Quantum Max Cut on a graph with 7 vertices and 10 edges

On 7 qubits, hᵢⱼ = (1 − SWAPᵢⱼ)/2 projects on a singlet. Bound the top eigenvalue λ of Σ hᵢⱼ over the 10 edges 1–2, 1–7, 2–3, 2–6, 3–4, 3–6, 4–5, 5–6, 5–7, 6–7.

Bounds are rounded outwards (lower ones down, upper ones up). Percentages come from the printed bounds, and the share of λ that the matching achieves is rounded down.

Any state's score bounds λ from below. A maximum cut, {1,3,5,6} | {2,4,7}, misses 3–6, 5–6, and scores 8/2 as a product state. Singlets on the matching 1–2, 3–6, 4–5 leave 1/4 on the other edges, and score 3 + 7/4 = 4.75.

From above, a star of d edges has Σh ≤ (d+1)/2, so the positive parts of 2⟨h⟩ − 1 form a fractional matching. Its dual, yᵢ + yⱼ ≥ 1 with y = 1/2 on every vertex, gives λ ≤ (10 + 3.5)/2 = 6.75.

Squares of Hermitian operators are nonnegative, and expand by h² = h and {hᵢⱼ, hᵢₖ} = (hᵢⱼ + hᵢₖ − hⱼₖ)/2. Images are under the 4 symmetries generated by (1 4)(2 3)(5 7) and (1 4)(2 5)(3 7).
  (3 − 2(h₁₂ + h₁₇))² = 9 − 6(h₁₂ + h₁₇) − 2h₂₇, weight 1, 2 images
  (3 − 2(h₂₃ + h₂₆ + h₃₆))² = 9 − 6(h₂₃ + h₂₆ + h₃₆), weight 1, 2 images
The weighted sum is ≥ 0, with constant 2×9 + 2×9 = 36. Dropping non-edges, each coefficient of −h should reach 6:
  1–2, 1–7, 3–4, 4–5: 6
  2–3, 5–7: 6
  2–6, 3–6, 5–6, 6–7: 6
So λ ≤ 36/6 = 6.

Diagonalization certifies 5.64395 ≤ λ ≤ 5.64396. Measured from the lower end, the stars are 20% off and these squares 6.3%. At level k of a hierarchy, a semidefinite program finds the best sum of squares of degree-k polynomials in Paulis or swaps:
  Pauli level 1 (8 moments): λ ≤ 7.7501, 37% off
  swap level 1 (41 moments): λ ≤ 5.8079, 2.9% off
  Pauli level 2 (41 moments): λ ≤ 5.7447, 1.8% off
  swap level 2 (73 moments, 0.4 s): λ ≤ 5.64396, <0.001% off

Uncertified ⟨h⟩ at swap level 1 (in brackets, the top eigenstate), for one edge of each symmetry class: 0.73 (0.74) on 1–2, 0.38 (0.21) on 2–3, 0.53 (0.56) on 2–6. The relaxation puts 7.695 on the 21 pairs within {1…7}, where a total spin ≥ 1/2 allows (7 − 1)(7 + 3)/8 = 7.5. That constraint alone gives 5.7331, closing 46% of the gap.

Total spin 7/2 scores 0. For each lower total spin S, the top eigenvalue, and its bound from swap level 1 with ⟨hS²⟩ = S(S+1)⟨h⟩ imposed:
  S = 5/2, irrep [6,1], dimension 7 − 1 = 6: x/2 ≈ 2.707, where x² − 8x + 14 = 0; bound 2.708
  S = 3/2, irrep [5,2], dimension 21 − 7 = 14: x/2 ≈ 4.479, where x⁴ − 24x³ + 202x² − 694x + 820 = 0; bound 4.574
  S = 1/2, irrep [4,3], dimension 35 − 21 = 14: x/2 ≈ 5.644, where x⁴ − 30x³ + 322x² − 1456x + 2320 = 0; bound 5.719
Only S = 1/2 has a bound reaching λ.

By the printed squares alone, the matching achieves 4.75/6 ≥ 79.1% of λ.